Lower bounds from smaller clusters, for μ⁺ e⁺ e⁺ e⁻ e⁻

Five point charges move in continuous three-dimensional space, with H = Σ pᵢ²/2mᵢ + Σᵢ<ⱼ qᵢqⱼ/rᵢⱼ and ħ = 1. Particles 1 to 5 are μ⁺, e⁺, e⁺, e⁻, e⁻, with charges +1, +1, +1, −1, −1 and masses 206.77, 1, 1, 1, 1 in electron masses, so that energies are in hartree. Only Coulomb forces act, and nothing decays. E is the bottom of the spectrum, at zero total momentum, with identical particles symmetric in space. Labels such as 14 name groups of particles. Bound E by splitting H.

Bounds are rounded outwards (lower ones down, upper ones up). Gaps, and percentages of them, come from the printed numbers.

If H is split into pieces, E is at least the sum of their ground energies. An attraction −g/r with kinetic energy νk²/2, where the momentum k is conjugate to the separation, has the ground energy −g²/(2ν). An isolated pair has ν = 1/mᵢ + 1/mⱼ:
attracting pairs | g | ν | energy alone
14, 15 | 1 | 1/206.77 + 1 | −0.4976
24, 25, 34, 35 | 1 | 2 | −0.25

Drop the repulsions (12, 13, 23, 45) and divide each particle's kinetic energy equally among its attractions. Rounded down, the pairs get ν₁₄ = ν₁₅ = 0.3357; ν₂₄ = ν₂₅ = ν₃₄ = ν₃₅ = 5/6, so E ≥ −½[2 × 1/0.3357 + 4 × 1/(5/6)] ≥ −5.3789. Better, particle 1 gives 0.5 to 14 and 0.5 to 15; 2 gives 0.5 to 24 and 0.5 to 25; 3 gives 0.5 to 34 and 0.5 to 35; 4 gives 0.66 to 14, 0.17 to 24 and 0.17 to 34; 5 gives 0.66 to 15, 0.17 to 25 and 0.17 to 35. Then ν₁₄ = ν₁₅ = 0.6624; ν₂₄ = ν₂₅ = ν₃₄ = ν₃₅ = 0.67, and E ≥ −½[2 × 1/0.6624 + 4 × 1/0.67] ≥ −4.4948.

At zero total momentum p₁ can be eliminated, and any combination Σcₙpₙ with cⱼ − cᵢ = 1 (and c₁ = 0) is conjugate to the separation of i and j. A semidefinite program picks
k₁₄ = 0.24p₂ + 0.24p₃ + p₄ + 0.079p₅, ν₁₄ = 0.728
k₁₅ = 0.24p₂ + 0.24p₃ + 0.079p₄ + p₅, ν₁₅ = 0.728
k₂₄ = −0.653p₂ + 0.028p₃ + 0.347p₄ − 0.074p₅, ν₂₄ = 1.077
k₂₅ = −0.653p₂ + 0.028p₃ − 0.074p₄ + 0.347p₅, ν₂₅ = 1.077
k₃₄ = 0.028p₂ − 0.653p₃ + 0.347p₄ − 0.074p₅, ν₃₄ = 1.077
k₃₅ = 0.028p₂ − 0.653p₃ − 0.074p₄ + 0.347p₅, ν₃₅ = 1.077
To three decimals, Σνk² is 1.004p₂² + 1.004p₃² + 1.004p₄² + 1.004p₅² + 0.01p₂·p₃ + 0.01p₂·p₄ + 0.01p₂·p₅ + 0.01p₃·p₄ + 0.01p₃·p₅ + 0.009p₄·p₅, and twice the kinetic energy is 1.005p₂² + 1.005p₃² + 1.005p₄² + 1.005p₅² + 0.01p₂·p₃ + 0.01p₂·p₄ + 0.01p₂·p₅ + 0.01p₃·p₄ + 0.01p₃·p₅ + 0.01p₄·p₅. Unrounded, the latter minus the former is positive semidefinite. So E ≥ −½[2 × 1/0.728 + 4 × 1/1.077] ≥ −3.2307.

A triple can also keep part of a repulsion. Each takes a positive part of the kinetic form, which fixes its three ν (rounded here, with their shares of the isolated values; the rest of each is spent in triples that lack that pair). Its energy is at least inf (hφ)/φ for its Hamiltonian h and any φ > 0 (Barta). Here log φ is a polynomial of 255 terms in compactified distances, and Bernstein expansions verify the infimum. With optimized shares:
145: potential −0.36/r₁₄ − 0.36/r₁₅ + 0.39/r₄₅, with ν₁₄ = 0.2801 (28%), ν₁₅ = 0.2801 (28%), ν₄₅ = 0.2798 (14%). Its pair 14 alone would have −0.2313, and the triple is above −0.23421.
245 (and likewise 345): potential −0.25/r₂₄ − 0.25/r₂₅ + 0.305/r₄₅, with ν₂₄ = 0.4628 (23%), ν₂₅ = 0.4628 (23%), ν₄₅ = 0.0010 (0.050%). Its pair 24 alone would have −0.06752, and the triple is above −0.06797.
124 (and likewise 125, 134, 135): potential −0.32/r₁₄ − 0.47/r₂₄ + 0.5/r₁₂, with ν₁₄ = 0.3204 (32%), ν₂₄ = 0.6911 (35%), ν₁₂ = 0.0715 (7.1%). Its pair 14 alone would have −0.1598, and the triple is above −0.16201.
234 (and likewise 235): potential −0.28/r₂₄ − 0.28/r₃₄ + 0.5/r₂₃, with ν₂₄ = 0.4110 (21%), ν₃₄ = 0.4110 (21%), ν₂₃ < 0.0001. Its pair 24 alone would have −0.09538, and the triple is above −0.09556.
So E ≥ −0.23421 − 2 × 0.06797 − 4 × 0.16201 − 2 × 0.09556 ≥ −1.2094.

From above, 300 correlated Gaussians give E ≤ −0.8072, in ball arithmetic. Relative to that energy:
pieces | E ≥ | gap | seconds
pairs, equal shares | −5.3789 | 566% | –
pairs, tuned shares | −4.4948 | 457% | –
pairs, mixed momenta | −3.2307 | 300% | 0.04
triples | −1.2094 | 50% | 110
Thus −1.2094 ≤ E ≤ −0.8072, from the row for triples. Triples close 83% of the gap that pairs leave.

The rest is uncertified. The triples' own trial energies add up to −1.1967, so up to about 3.2% of their gap comes from bounding them, and the rest from the splitting. With the repulsions dropped, the best triples would give about −3.12. In the Gaussian state the repulsion is 0.548 (12, 13), 0.171 (23) and 0.373 (45), or 45% of the pairs' gap of 2.4235. Each triple's mean in that state exceeds its bound. The last column is the loss, relative to |E|, of the best splitting without that triple and its copies.
triple | mean | excess, over all copies | loss without it
145 | −0.20862 | 0.02559 | 14%
245 (×2) | −0.00686 | 0.12222 | 12%
124 (×4) | −0.12885 | 0.13264 | 89%
234 (×2) | −0.03477 | 0.12158 | 13%

The relaxations' optimal ⟨1/r⟩, beside the Gaussian state's:
pairs | coupling | pairs' optimum | triples' optimum | Gaussians
12, 13 | +1 | dropped | 0.13 | 0.274
14, 15 | −1 | 1.37 | 0.70 | 0.726
23 | +1 | dropped | under 0.004 | 0.171
24, 25, 34, 35 | −1 | 0.929 | 0.34 | 0.314
45 | +1 | dropped | 0.11 | 0.373